Exact dimer ground states of a spin-(1, 1, ½, ½) chain with two dimers per cell

Each cell n ∈ ℤ has spins aₙ, bₙ, cₙ and dₙ of lengths 1, 1, ½ and ½ (ħ = 1), in that order. With Tₙ = aₙ + bₙ and Uₙ = cₙ + dₙ,

H = D + λV, D = Σₙ [0.5 Tₙ² + Uₙ²], V = Σₙ [dₙ·Tₙ₊₁ + aₙ₊₁·Tₙ + 2 aₙ₊₁·Uₙ].

Singlets on these dimers have energy 0. Bracket the range −λ₋ ≤ λ ≤ λ₊ in which no state is lower.

Bounds are rounded outwards (lower ones down, upper ones up), but values after ≈ are rounded to the nearest. Percentages come from the printed bounds.

If C is a spin, or a sum of spins, outside a dimer of total spin T, and has length at most ℓ, then −r T²/2 ≤ C·T ≤ ℓ T²/2, with r = 1 for ℓ = ½ and ℓ + 1 otherwise, the triplet being the worst case. H ≥ 0 as long as each dimer's term in D pays for its terms in λV.

For λ > 0, the terms of V, grouped by dimer, obey (dₙ₋₁ + aₙ₊₁)·Tₙ ≥ −(5/2) Tₙ²/2 and 2 aₙ₊₁·Uₙ ≥ −4 Uₙ²/2, so λ₊ ≥ 2/5. H is also the sum of the translates of

(1/3) T₁² + (1/6) T₂² + U₁² + λ[d₁·T₂ + a₂·T₁ + 2 a₂·U₁],

which on a₁…b₂ first turns negative at |λ| = 0.5911 for total spin 0, 0.4976 for 1, 0.5763 for 2 and 0.7321 for 3 (and no sooner for any other), so λ₊ ≥ 0.497.

Any state with ⟨λV⟩ < 0 wins once |λ| > ⟨D⟩/|⟨V⟩|. Trial states that gained little or nothing are left out. As a product state that repeats every two cells, couple b₁ + b₂ (spin 2) with a₂ to total spin 1, pointing up, so that, for example, ⟨b₁·a₂⟩ = −3/2, ⟨bᶻ₁⟩ = 3/4 and ⟨aᶻ₂⟩ = −1/2; couple c₁ with d₁ to a singlet, so that ⟨c₁·d₁⟩ = −3/4; couple c₂ + d₂ (spin 1) with a₃ to a singlet, so that, for example, ⟨c₂·a₃⟩ = −1. Per cell this has ⟨D⟩ = 9/4 and ⟨V⟩ = −13/4, so λ₊ ≤ 9/13 ≈ 0.6923. The best state of a finite run, with singlets elsewhere, gives λ₊ ≤ 0.6117 on c₁…b₃ (total spin 1). Matrix-product states of bond dimension χ give λ₊ ≤ 1.2378/2.0850 ≤ 0.5937 (χ = 8), 0.9324/1.6104 ≤ 0.579 (χ = 16) and 0.9606/1.6644 ≤ 0.5772 (χ = 32). Sharing each term among its copies in a cluster, equally or optimally, gives these lower bounds on λ₊:

best cluster tried of each length | equal shares | optimized | short of 0.5772 by | time
a₁…b₂ | 0.4749 | 0.497 | 14% | 0.05 s
a₁…c₂ | 0.4749 | 0.497 | 14% | 0.07 s
c₁…b₃ | 0.457 | 0.505 | 13% | 0.2 s
a₁…a₃ | 0.3849 | 0.529 | 8.4% | 1 s
d₁…a₄ | 0.453 | 0.529 | 8.4% | 6 s

So 0.529 ≤ λ₊ ≤ 0.5772. The lower bound comes from the row a₁…a₃, and the upper from the state with χ = 32, by separate certificates that are not printed.

For λ < 0, the terms of −V, grouped by dimer, obey −(dₙ₋₁ + aₙ₊₁)·Tₙ ≥ −(3/2) Tₙ²/2 and −2 aₙ₊₁·Uₙ ≥ −2 Uₙ²/2, so λ₋ ≥ 2/3. H is also the sum of the translates of

0.375 T₁² + 0.125 T₂² + U₁² + λ[d₁·T₂ + a₂·T₁ + 2 a₂·U₁],

which on a₁…b₂ first turns negative at |λ| = 0.8205 for total spin 1, 0.8171 for 2, 0.8407 for 3 and 0.8750 for 4 (and no sooner for any other), so λ₋ ≥ 0.817.

As a product state that repeats every cell, point a₁, b₁, c₁, d₁ up. Per cell this has ⟨D⟩ = 5 and ⟨V⟩ = 5, so λ₋ ≤ 1. Finite runs give λ₋ ≤ 0.9707 on c₁…b₃ (total spin 1). Matrix-product states give λ₋ ≤ 2.6693/2.9186 ≤ 0.9146 (χ = 8), 1.0216/1.1711 ≤ 0.8724 (χ = 16) and 0.9794/1.1250 ≤ 0.8706 (χ = 32). Clusters give these lower bounds on λ₋:

best cluster tried of each length | equal shares | optimized | short of 0.8706 by | time
a₁…b₂ | 0.671 | 0.817 | 6.2% | 0.05 s
a₁…c₂ | 0.671 | 0.817 | 6.2% | 0.08 s
c₁…b₃ | 0.6359 | 0.820 | 5.8% | 0.2 s
a₁…a₃ | 0.6589 | 0.832 | 4.4% | 1 s
d₁…a₄ | 0.748 | 0.832 | 4.4% | 7 s

So 0.832 ≤ λ₋ ≤ 0.8706. The lower bound comes from the row a₁…a₃, and the upper from the state with χ = 32, by separate certificates that are not printed.